Two protons and three neutrons in the 0d5/2 shell with J = 0 and J = 5 pairing: bounds on the lowest I = 7/2, T = 1/2 level

Two protons and three neutrons occupy one j = 5/2 orbit, a finite basis of 12 states, as in the simplest model of ²¹Ne on a ¹⁶O core. In MeV,
H = −n₀ − 0.5 n₅,
where n_J counts the pairs of angular momentum J = 0, …, 5 (isospin 1 for even J, 0 for odd). Bound E, the lowest of the four levels with total spin I = 7/2 and isospin T = 1/2.

Bounds are rounded outwards (lower ones down, upper ones up). Gaps and percentages come from the printed numbers.

⟨H⟩ depends only on the mean n_J ≥ 0, so minimizing it under any conditions that every state obeys bounds E from below. There are 5·4/2 = 10 pairs, so E ≥ 10·(−1) = −10. Written as a sum over pairs, T² fixes Y = n₀ + n₂ + n₄ at T(T + 1)/2 + 3·5·3/8 = 6. Likewise I² fixes X = 2 n₁ + 6 n₂ + 12 n₃ + 20 n₄ + 30 n₅ at I(I + 1) + 5·3·j(j + 1) = 63/4 + 525/4 = 147. These sum rules give −6.65, at n₀ = 93/20, n₄ = 27/20 and n₅ = 4.

The square of the rank-k multipole operator (k = 2, …, 5) can't be negative. Recoupled into pairs, it is G_k = 5 + 2 Σ R_k(J) n_J ≥ 0, with R_k(J) = −6(−1)^J{5/2 5/2 J; 5/2 5/2 k} (a 6j symbol). The isovector one (k ≥ 1) is G′_k = 15 + 2 (Σ_(J even) − 3 Σ_(J odd)) R_k(J) n_J ≥ 0. The SO(5) quasi-spin Casimir gives n₀ = [(5 − v)(13 − v)/4 + t(t + 1) − 3/4]/6 at seniority v and reduced isospin t. State counting allows (v, t) = (3, 1/2) and (5, 1/2), with n₀ = 5/6 and 0, so n₀ ≤ 5/6.

Of these 10 inequalities the minimum violates four. Each step imposes the violated one that raises the bound most. Bounds come from the unrounded minima.
1. Imposing n₀ ≤ 5/6 gives E ≥ −2.77, at n₀ = 5/6, n₁ = 1/7, n₂ = 31/6 and n₅ = 27/7. In its place, G₅ (which was −4.3) would give −4.67, G′₁ (which was −11) would give −5.01 and G₃ (which was −4.6) would give −5.38.
2. G′₁ = 15 − (70 n₀ − 186 n₁ + 46 n₂ − 66 n₃ − 10 n₄ + 150 n₅)/35 is −9.23 there. Imposing G′₁ ≥ 0 gives E ≥ −2.41, at n₀ = 5/6, n₁ ≈ 0.8638, n₂ ≈ 3.725, n₄ ≈ 1.442 and n₅ ≈ 3.136. In its place, G₅ (which was −0.14) would give −2.74.
Now all 10 hold. The linear program's multipliers give a certificate, in which no term after the first is negative in this sector. Using Σ n_J = 10,
H = −6455/2688 + (5/28) n₃ + (5/6 − n₀) + (5/128) G′₁ + (31/112) (Y − 6) − (1/224) (X − 147) ≥ −6455/2688.
Leaving out one group at a time, the linear program falls to −3.94 without seniority and to −2.74 without the G′_k, and can spare the even-rank G_k or the odd-rank G_k.

Trial states in this sector bound E from above. One of greatest G₂, with n_J ≈ 0.59, 0.63, 3.31, 0.95, 2.09, 2.42, gives E ≤ −1.80. The best I = 7/2, T = 1/2 vector in 21 determinants (10 ms), with n_J ≈ 0.81, 0.53, 2.87, 1.22, 2.32, 2.26, gives E ≤ −1.93. The best vector's excess of 0.48 MeV over −2.41 comes from the certificate's terms (multiplier times value in the unrounded state), led by (5/128)·5.70 for G′₁ (46%), (5/28)·1.22 for n₃ (45%) and 1·0.0279 for (5/6 − n₀) (6%). The other 3% is rounding.

For O of the form a†a†a† (T1) or a†a†a (T2), the three-body terms of O†O + OO† ≥ 0 cancel, which leaves 25 matrix conditions on the n_J, of size ≤ 6. Step 2 violates six, above all T2 at rank 3/2 and isospin 3/2. That one implies 22 n₀ + 109 n₁ + 17 n₂ + 128 n₃ + 58 n₄ − 122 n₅ ≥ 0, where step 2 has −123, and this cut alone gives −2.21. With all 25, a minimum (uncertified) has n_J ≈ 0.83, 0.87, 3.18, 0.41, 1.99, 2.72.
conditions | E ≥ | gap | time
sum rules | −6.65 | 472% | <1 ms
linear program | −2.41 | 48% | <1 ms
+ T1 | −2.36 | 43% | 10 ms
+ T2 | −2.20 | 27% | 20 ms
Gaps to the upper bound are shares of the 1 MeV spread of the pair energies. So −2.20 ≤ E ≤ −1.93 MeV, with the lower bound from the T2 row, whose own certificate isn't printed.

Nearby spins have these numbers of levels, two lower bounds and upper bound.
I | levels | linear program | + T1, T2 | E ≤
1/2 | 2 | −2.34 | −2.12 | −1.66
3/2 | 3 | −2.85 | −2.66 | −2.53
5/2 | 4 | −3.54 | −3.36 | −3.09
7/2 | 4 | −2.41 | −2.20 | −1.93
9/2 | 4 | −2.95 | −2.76 | −2.43
11/2 | 3 | −2.50 | −2.29 | −1.98
13/2 | 2 | −2.55 | −2.35 | −2.21
15/2 | 1 | −1.79 | −1.56 | −1.25
The lowest T = 1/2 level lies at or below −3.09. Run on all 9 possible spins, listed or not, the linear program proves that it has I = 5/2, the least bound among the rest being −2.95 at I = 9/2.